Positive kernels for the spin-1 chain with Ising couplings 1/r³, short-range XX bonds and single-ion anisotropy

Each site n ∈ ℤ has a spin Sₙ of length 1 (ħ = 1), and

H = Σₙ Σᵣ J(r) SᶻₙSᶻₙ₊ᵣ + Σₙ [0.5 (SˣₙSˣₙ₊₁ + SʸₙSʸₙ₊₁) − 0.5 (Sᶻₙ)²],

with J(r) = 1/r³ for every r ≥ 1. Bound the ground-state energy per site, e, with no cut-off on the range.

Bounds are rounded outwards (lower ones down, upper ones up), and each term of a lower bound is rounded down. Gaps and percentages come from the printed numbers.

For a block of ℓ adjacent spins with total spin T, let Q(ℓ) = (Tᶻ)² ≥ 0. Summed over positions, it holds each pair at distance r < ℓ with weight 2(ℓ − r), and each (Sᶻₙ)² with weight ℓ. Since J = 1, 1/8, 1/27, 1/64, 1/125, 1/216, … is convex, the numbers a(ℓ) = [J(ℓ − 1) − 2J(ℓ) + J(ℓ + 1)]/2 are positive: a(4) ≈ 0.00689, a(5) ≈ 0.00213, a(6) ≈ 0.000828, a(7) ≈ 0.000376, …. Per site, the sum of a(ℓ)Q(ℓ) over ℓ ≥ 4 is ½G(0) (Sᶻₙ)² + Σᵣ G(r) SᶻₙSᶻₙ₊ᵣ, where G equals J for r ≥ 3 and continues inwards along a straight line, G(2) = 101/1728, G(1) = 23/288 and G(0) = 175/1728. G is called a positive kernel because this operator is nonnegative.

Taking that operator out of H leaves J − G = 265/288 at r = 1 and 115/1728 at r = 2, the short-range terms, and the self-energy −(175/3456) (Sᶻₙ)². This is the sum of the translates of

K = (265/576) (Sᶻ₁Sᶻ₂ + Sᶻ₂Sᶻ₃) + (115/1728) Sᶻ₁Sᶻ₃ + (1/4) (Sˣ₁Sˣ₂ + Sʸ₁Sʸ₂ + Sˣ₂Sˣ₃ + Sʸ₂Sʸ₃) − (1903/10368) [(Sᶻ₁)² + (Sᶻ₂)² + (Sᶻ₃)²],

and so at least K's lowest level per site. The sectors of K begin at −1.199 for total Sᶻ = 0 (7 states), −1.51161 for ±1 (6), −0.508 for ±2 (3) and 1507/3456 ≈ 0.436 for ±3 (1). So e ≥ −1.5117.

A matrix-product state of bond dimension 24, with blocks of over 49 spins bounded piecewise by Cauchy–Schwarz, gives e ≤ −1.4731. It has ⟨Q(4)⟩ = 0.05, ⟨Q(5)⟩ = 0.96, ⟨Q(6)⟩ = 0.05, ⟨Q(7)⟩ = 0.96 and ⟨Q(12)⟩ = 0.05. Its Σ a(ℓ)⟨Q(ℓ)⟩ over 4 ≤ ℓ ≤ 49 is 0.0029, which is 8% of the gap from −1.4731 down to −1.5117.

Using only blocks with ℓ ≥ 6 gives G(0), …, G(4) ≈ 0.0249, 0.0215, 0.0181, 0.0147, 0.01137, so J − G ≈ 0.9785, 0.1069, 0.0223, 0.0043. Sharing each remaining term unevenly among its copies on five spins gives

K = 0.18 Sᶻ₁Sᶻ₂ + 0.3 Sᶻ₂Sᶻ₃ + 0.3185 Sᶻ₃Sᶻ₄ + 0.18 Sᶻ₄Sᶻ₅ + 0.14 Sᶻ₁Sᶻ₃ − 0.1731 Sᶻ₂Sᶻ₄ + 0.14 Sᶻ₃Sᶻ₅ + 0.01115 Sᶻ₁Sᶻ₄ + 0.01115 Sᶻ₂Sᶻ₅ + 0.0043 Sᶻ₁Sᶻ₅ + 0.1 (Sˣ₁Sˣ₂ + Sʸ₁Sʸ₂) + 0.16 (Sˣ₂Sˣ₃ + Sʸ₂Sʸ₃) + 0.14 (Sˣ₃Sˣ₄ + Sʸ₃Sʸ₄) + 0.1 (Sˣ₄Sˣ₅ + Sʸ₄Sʸ₅) + 0.02 (Sᶻ₁)² − 0.24 (Sᶻ₂)² − 0.0724 (Sᶻ₃)² − 0.24 (Sᶻ₄)² + 0.02 (Sᶻ₅)².

The lowest sectors of K begin at −1.461 for total Sᶻ = 0, −1.47632 for ±1, −1.332 for ±2 and −1.236 for ±3. So e ≥ −1.4764 − 0.0002 (rounding of the couplings) = −1.4766.

Below, couplings that fit in a cluster are bounded by minimizing over density matrices with equal left and right marginals. The longer ones are each set to their least value, −J(r), or absorbed in a kernel that equals J at those distances. It is the straight line, or an optimized one that may hold any squares of weighted sums of 25 adjacent spins. A gap is the distance to −1.4731 as a fraction of that bound's depth below the infinite-temperature energy of −1/3.

spins | ΣJ beyond the cluster | bond by bond | gap | straight line | gap | optimized | gap | its time
3 | 0.077 | −1.544 | 6.2% | −1.494 | 1.8% | −1.492 | 1.7% | 0.1 s
4 | 0.040 | −1.535 | 5.4% | −1.487 | 1.2% | −1.485 | 1.0% | 0.2 s
5 | 0.024 | −1.495 | 1.9% | −1.4757 | 0.23% | −1.4752 | 0.18% | 0.5 s

Altogether −1.4752 ≤ e ≤ −1.4731. The lower bound comes from the table's optimized entry for five spins, by a separate certificate that is not printed. On five spins the optimized kernel leaves a gap of 0.0021, 10 times smaller than the 0.0219 from bounding far bonds one by one. The kernels there, and the uncertified means of SᶻₙSᶻₙ₊ᵣ, are:

r | J | straight-line G | optimized G | mean with the optimized G | in the trial state
0 | – | 0.0249 | 0.0151 | – | –
1 | 1.0 | 0.0215 | 0.0110 | −0.929 | −0.936
2 | 0.13 | 0.0181 | 0.0090 | 0.903 | 0.912
3 | 0.037 | 0.0147 | 0.0079 | −0.903 | −0.911
4 | 0.016 | 0.0114 | 0.0075 | 0.926 | 0.911